First hole band in a continuum model of alternately twisted trilayer MoTe₂ at 2.5°

Take a moiré period of 8.1 nm and a mass of 0.6 mₑ, rounded so that a wave p = (h, j), in reciprocal vectors 60° apart, costs 51|p|² = 51(h² + hj + j²) meV. Summing over g = (1, 0), (−1, 1), (0, −1), and with illustrative couplings, one valley's holes see −22 Σ cos(g·r + 75°) in layer 1, −44 Σ cos(g·r − 75°) in layer 2 and −22 Σ cos(g·r + 75°) in layer 3. Tunnelling out of layer 2 multiplies by −13 Σ exp(iq·r), over q = (−1/3, −1/3), (2/3, −1/3), (−1/3, 2/3). Bloch vector k has p = k + G + K in layers 1 and 3 and k + G − K in layer 2, with K = (1/3, 1/3). G is any reciprocal vector. With bands E₁(k) ≤ E₂(k) ≤ …, bound the first one's width W and the gap Δ = min E₂ − max E₁, and test whether the band is topological.

Bounds not marked as approximate are rounded outwards (lower ones down, upper ones up), scaled squared distances up and margins down. Percentages and bounds on W and Δ come from the printed numbers.

The potential is at least −93.4 and the tunnelling at most 55.2 in norm, so H ≥ 51|p|² − 148.6. Using that on the waves beyond a cutoff, in the Schur complement, gives a lower matrix to set against Ritz's. At Γ and ±K, combine each wave with its turns by 120°, which takes (1, 0) to (−1, 1), and by 240°, weighted by 1, ωᵐ and ω²ᵐ, with ω = exp(2πi/3). H conserves this rotation index m, and the waves with |p|² ≤ 1/3 give these small matrices:

k | m | layer: diagonal entry | size of coupling | lowest level ≤ | with more waves
Γ | 0 | 1: 17 − 22 cos 75° ≈ 11.306; 2: 17 − 44 cos 75° ≈ 5.612; 3: 17 − 22 cos 75° ≈ 11.306 | 26, 26 | −28.42 | [−38.66, −38.65]
Γ | 1 | 1: 17 − 22 cos 195° ≈ 38.25; 2: 17 − 44 cos 195° ≈ 59.50; 3: 17 − 22 cos 195° ≈ 38.25 | 13, 13 | 27.65 | [−8.10, −8.09]
Γ | 2 | 1: 17 − 22 cos 315° ≈ 1.44; 2: 17 − 44 cos 315° ≈ −14.11; 3: 17 − 22 cos 315° ≈ 1.44 | 13, 13 | −26.29 | [−36.86, −36.85]
K | 0 | 1: 17 − 22 cos 75° ≈ 11.31; 2: 0; 3: 17 − 22 cos 75° ≈ 11.31 | 13√3, 13√3 | −26.68 | [−46.79, −46.78]
K | 1 | 1: 17 − 22 cos 315° ≈ 1.444; 3: 17 − 22 cos 315° ≈ 1.444 | 0 | 1.45 | [−12.09, −12.08]
K | 2 | 1: 17 − 22 cos 195° ≈ 38.2504; 3: 17 − 22 cos 195° ≈ 38.2504 | 0 | 38.26 | [−4.40, −4.39]
−K | 0 | 1: 0; 2: 17 − 44 cos 75° ≈ 5.61; 3: 0 | 13√3, 13√3 | −29.16 | [−41.55, −41.54]
−K | 1 | 2: 17 − 44 cos 315° ≈ −14.11 | – | −14.11 | [−35.98, −35.97]
−K | 2 | 2: 17 − 44 cos 195° ≈ 59.501 | – | 59.51 | [−2.88, −2.87]

In the whole zone |k| ≤ 1/√3, and one lower matrix serves for all levels below −19 if the omitted waves lie higher:

waves | omitted waves at least | upper − lower for E₁ and E₂ at the corners
36 | 51(√(13/3) − 1/√3)² − 148.6 ≈ −33 | no bound
63 | 51(√(19/3) − 1/√3)² − 148.6 ≈ 43 | up to about 2.6
108 | 51(√(31/3) − 1/√3)² − 148.6 ≈ 206 | up to about 0.019
162 | 51(√(49/3) − 1/√3)² − 148.6 ≈ 463 | up to about 0.00013

The rotations and a mirror with complex conjugation leave 1/6 of the zone, a triangle with corners Γ = (0, 0), K′ = (2/3, −1/3) and K = (1/3, 1/3) (K′ is equivalent to −K). Cut it into cells, and let μ ≤ E₁ be the lower matrix's least eigenvalue. For any point c, μ − 51|k − c|² is concave in k, so its least value at the corners bounds the whole cell. With rounded entries, four triangles give E₁ ≥ −48.15:

corners | μ there | c | 51 × squared distance to c | least difference
Γ, (1/3, −1/6), (1/6, 1/6) | −38.66, −42.07, −44.31 | (0.21, 0.09) | 3.63, 2.53, 0.23 | −44.60
(1/6, 1/6), (1/3, −1/6), K | −44.31, −42.07, −46.79 | (0.33, 0.18) | 1.49, 6.08, 1.23 | −48.15
(1/3, −1/6), (1/2, 0), K | −42.07, −44.64, −46.79 | (0.33, 0.18) | 6.08, 1.57, 1.23 | −48.15
(1/3, −1/6), K′, (1/2, 0) | −42.07, −41.55, −44.64 | (0.48, −0.05) | 2.67, 3.18, 0.20 | −44.84

From above, freeze each cell's lowest state at its centre. Its energy is convex in k, so the corners prove E₁ ≤ −37.36:

corners | frozen state's energy there
Γ, (1/6, −1/12), (1/6, 1/6) | −37.36, −39.57, −42.94
(1/6, −1/12), (1/3, −1/6), (1/6, 1/6) | −39.90, −40.89, −42.39
(1/6, 1/6), (1/3, −1/6), K | −44.06, −38.36, −45.22
(1/3, −1/6), K′, K | −39.88, −37.59, −42.56

E₂ is bounded from below like E₁, after adding to the lower matrix a large multiple of the projector on the centre's lowest state, which has rank one. Conversely, E₁ ≤ −46.782 at K, E₁ ≥ −38.660 at Γ and E₂ ≤ −36.857 at Γ, so Δ ≤ 1.803 and W ≥ 8.122. The slack is the distance to that, as a share of it. Now bisect the worst cell repeatedly, each half keeping its parent's bound if that is better. Here the corner values and distances aren't rounded.

triangles, at most | min E₁ ≥ | max E₁ ≤ | min E₂ ≥ | W ≤ | slack | time
4 | −48.05 | −37.36 | −37.64 | 10.69 | 32% | 0.7 s
16 | −46.792 | −38.649 | −36.864 | 8.143 | 0.26% | 3.1 s

So 8.122 ≤ W ≤ 8.143 and 1.785 ≤ Δ ≤ 1.803 meV. The band is isolated, with Δ/W ≥ 0.21, and has m = 0, 0 and 0 at Γ, K and −K. Up to sign, their sum is the Chern number modulo 3, so that is a multiple of 3, perhaps zero.

As the phase varies from its 75°, these are the lowest state's m and the least margin by which it lies below the next:

phase | Γ | K | −K
10° | 0, by 64 | 0, by 66 | 0, by 66
40° | 0, by 50 | 0, by 57 | 0, by 54
70° | 0, by 10 | 0, by 29 | 0, by 13
100° | 2, by 34 | 0, by 38 | 1, by 23
130° | 2, by 40 | 0, by 39 | 1, by 30
160° | 2, by 26 | 0, by 29 | 1, by 16

So bands 1 and 2 touch at Γ and −K between 70 and 100°.